Resonant atoms and molecules on the square lattice with diagonals at filling 2

Each site of the infinite square lattice with diagonals (both diagonals of every square are bonds) holds any number of atoms a and molecules b, with n = n_a + 2n_b. A site has 4 side bonds and 4 diagonal bonds.
H = −Σ_side K_ij − Σ_diagonal K_ij + Σ u_i, with K_ij = a_i†a_j + ½b_i†b_j + h.c. and u = 30n(n − 1) − 30n_b − 15(b†a² + h.c.).
Bound e, the lowest energy per site at mean density ⟨n⟩ = 2.

Bounds and percentage ranges are rounded outwards (lower ends down, upper ends up), and the tail's coefficients down. Gaps and other percentages come from the printed numbers.

Anderson's bound writes H as a sum of overlapping cluster Hamiltonians h, each at least its lowest level. A chemical potential handles the density: replacing u by v = u − 24n shifts e by −48. Each h conserves N = Σ n, so small N can be diagonalized (levels at or near the minimum are rounded down, to certified floors). For the tail of large N, h is bounded by a sum of one-site floors, since ±K_ij ≤ n_i + n_j, and b†a² + h.c. ≤ 4n_b + ¼n_a(n_a − 1) gives u ≥ −(285/4)n + (105/4)n².
A side bond has h = −K₁₂ + (1/8)(v₁ + v₂). For N = 0…7 the lowest levels are 0, −4, −6.633, −7.346, −7.3893, 1.462, 12.179, 26.279. For whole n the floor is 3.28125n² − 12.907n ≥ 10n − 39.19 on each end, so h ≥ 10N − 78.38, which is at least 1.62 from N = 8 on.
A diagonal bond has the same h as a side bond.
So e ≥ 48 + 2 × (−7.3893) + 2 × (−7.3893) ≥ 18.442.

Trial states bound e from above. The best Gutzwiller product of one-site states that was found has n = 2. On-site energy 19.0192 and hopping 0 give e ≤ 19.020. Products of clusters of 2 sites, holding 1/4 of the diagonal bonds, give 19.011. Those of 3 sites, holding 1/3 of the side bonds and 1/6 of the diagonal bonds, give 19.003. A pair gas starts from n = 2 everywhere, each site in its lowest state, with energy 19.019. Exciting a bond to the normalized first-order correction to its two sites costs Δ = 98.70, with matrix element τ = 1.278 on side and diagonal bonds. Let ψ be the square root of a distribution that excites disjoint bonds with weight y² each, y = 0.013. As ψ ≥ 0 and no off-diagonal element of H is positive, other hops can be dropped, and a bond that is excited with probability w adds at most w(Δ − 2τ/y). The monomer–dimer recursion gives w ≥ 0.0001685. With 2 and 2 bonds per site that adds at most −0.065, so e ≤ 18.954.

In the table, a cluster's bonds first have equal weights within a class, each with its share of its ends. Then each u, n and bond gets its own weight. The chemical potential is optimized for every entry. Sectors up to the listed N are certified one by one, on symmetric states, which hold the lowest level by Perron–Frobenius. A 4-clique is four mutually bonded sites, and also counts as two triangles on one bond. Gaps from the reweighted bounds to 18.954 are relative to T = 0.133, the size of the retained hopping energy in the pair gas.
clusters | sites | N ≤ | states in the largest sector | e ≥ (equal) | e ≥ (reweighted) | gap | seconds
bonds | 2, 2 | 18 | 195 | 18.443 | 18.443 | 384% | 0.5
pairs of adjacent bonds of one class | 3, 3 | 16 | 1879 | 18.641 | 18.703 | 189% | 3
triangles | 3 | 13 | 844 | 18.697 | 18.715 | 180% | 0.6
4-cliques | 4 | 16 | 3936 | 18.795 | 18.795 | 120% | 0.7
two triangles on one bond | 4, 4, 4 | 20 | 48763 | 18.783 | 18.812 | 107% | 80

Once averaged over the lattice's symmetries, a state has the same ⟨n⟩, ⟨u⟩ and ⟨K⟩ throughout each class, and reweighting exploits that. The optimum of the equally weighted two triangles on one bond has these uncertified averages:
part | averages | its best share of the class's u or K
α: 2 sites of degree 2 | ⟨n⟩ = 2.00, ⟨u⟩ = 19.38 | 0.07
β: 1 site of degree 3 | ⟨n⟩ = 2.00, ⟨u⟩ = 19.26 | 0.07
γ: 1 site of degree 3 | ⟨n⟩ = 2.00, ⟨u⟩ = 19.21 | 0.45
2 side bonds α–β | ⟨K⟩ = 0.11 | 0.10
2 diagonal bonds α–γ | ⟨K⟩ = 0.15 | 0.71
1 side bond β–γ | ⟨K⟩ = 0.10 | 0.36
δ: 4 sites of degree 3 | ⟨n⟩ = 2.00, ⟨u⟩ = 19.27 | 0.40
4 side bonds δ–δ | ⟨K⟩ = 0.10 | 0.52
2 diagonal bonds δ–δ | ⟨K⟩ = 0.14 | 0.28
ε: 2 sites of degree 2 | ⟨n⟩ = 2.00, ⟨u⟩ = 19.38 | <0.01
ζ: 2 sites of degree 3 | ⟨n⟩ = 2.00, ⟨u⟩ = 19.24 | 0.01
2 side bonds ε–ζ | ⟨K⟩ = 0.10 | 0.01
2 diagonal bonds ε–ζ | ⟨K⟩ = 0.16 | 0.01
1 side bond ζ–ζ | ⟨K⟩ = 0.10 | 0.01
After reweighting, ⟨u⟩ = 19.23 to 19.27 on sites, ⟨K⟩ = 0.11 on side bonds and ⟨K⟩ = 0.12 on diagonal bonds. Leaving the weights of n, of u or of the bonds unoptimized gives 18.793, 18.788 or 18.792. With all weights free, also making equivalent sites agree on every P(n) up to n = 5 gives 18.815. Thus 18.815 ≤ e ≤ 18.954, and the Gutzwiller bound is too high by 49% to 155% of T.

With the hopping scaled by s, using reweighted 4-cliques (the Gutzwiller bound stays at 19.02):
s | e ≥
1/4 | 19.006
1/2 | 18.966
3/4 | 18.897
5/4 | 18.653
3/2 | 18.466
2 | 17.903
As e is concave in s, the true hopping energy at s = 1 is at least (18.466 − 18.954)/0.5 = −0.976 and at most (18.954 − 19.006)/0.75 < −0.069.